Excited levels of the attractive Hellmann potential, bounded by tangent power laws

In the continuum in three dimensions, H = −½∇² + V(r) in atomic units, with V(r) = −(1 + 10e^(−2r))/r. A level (n,ℓ) has n radial nodes and angular momentum ℓ. Bound (2,2), (3,1), (2,3), (4,0) and (8,1), with errors relative to each level's binding energy.

Bounds are rounded outwards (lower ones down, upper ones up). Errors and gaps come from the printed numbers.

Here V′ = 1/r² + 10(1 + 2r)e^(−2r)/r² is positive, and V″ = −2/r³ − 20(1 + 2r + 2r²)e^(−2r)/r³. If V is a convex function of h(r), each tangent c + a h lies below V and bounds every level from below, by min–max. Concavity gives upper bounds. Any contact radius t is valid. The tables round the best t, and give the tangent's a and c, the level in the potential a h, and the bound that results. Errors are measured from the middle of the node count's intervals, in the last table.

For h = −1/r, rV″ + 2V′ = −40e^(−2r) is negative, so V is concave in h. Then a = 1 + (10 + 20t)e^(−2t) and c = 20e^(−2t). The Coulomb levels give E ≤ c − 0.5a²/N², with N = n + ℓ + 1. This is best where t³V′ = t + 10t(1 + 2t)e^(−2t) equals N².
level | N | t | a | c | level of a h | upper | error
(2,2) | 5 | 25 | 1.0000 | 4×10⁻²¹ | −0.020000 | −0.01999 | 0.66%
(3,1) | 5 | 25 | 1.000 | 4×10⁻²¹ | −0.02000 | −0.0199 | 36%
(2,3) | 6 | 36 | 1.0000000 | 1×10⁻³⁰ | −0.013888889 | −0.01388888 | 0.0072%
(4,0) | 5 | 25 | 1.000 | 4×10⁻²¹ | −0.02000 | −0.0199 | 51%
(8,1) | 10 | 100 | 1.000 | 3×10⁻⁸⁶ | −0.005000 | −0.00499 | 19%

From below, V ≥ −11/r gives E ≥ −60.5/N²: −2.42 for (2,2), −2.42 for (3,1), −1.69 for (2,3), −2.42 for (4,0) and −0.605 for (8,1).

A validated node count gives the true levels. They are shown with the gap between the best bounds above and the uncertified mean radius:
level | E between | envelope gap | ⟨r⟩
(2,2) | −0.020123 and −0.020122 | 11900% | 34.2
(3,1) | −0.03118 and −0.03117 | 7700% | 23.1
(2,3) | −0.01388988 and −0.01388987 | 12100% | 48.0
(4,0) | −0.04031 and −0.04030 | 5950% | 18.7
(8,1) | −0.006163 and −0.006162 | 9740% | 121

Of the four steps between these levels in order of energy, the envelopes prove none. Concavity in −1/r itself (Baumgartner–Grosse–Martin) puts (3,1) below (2,2) and (4,0) below (3,1), in fact by 0.011 and 0.0091.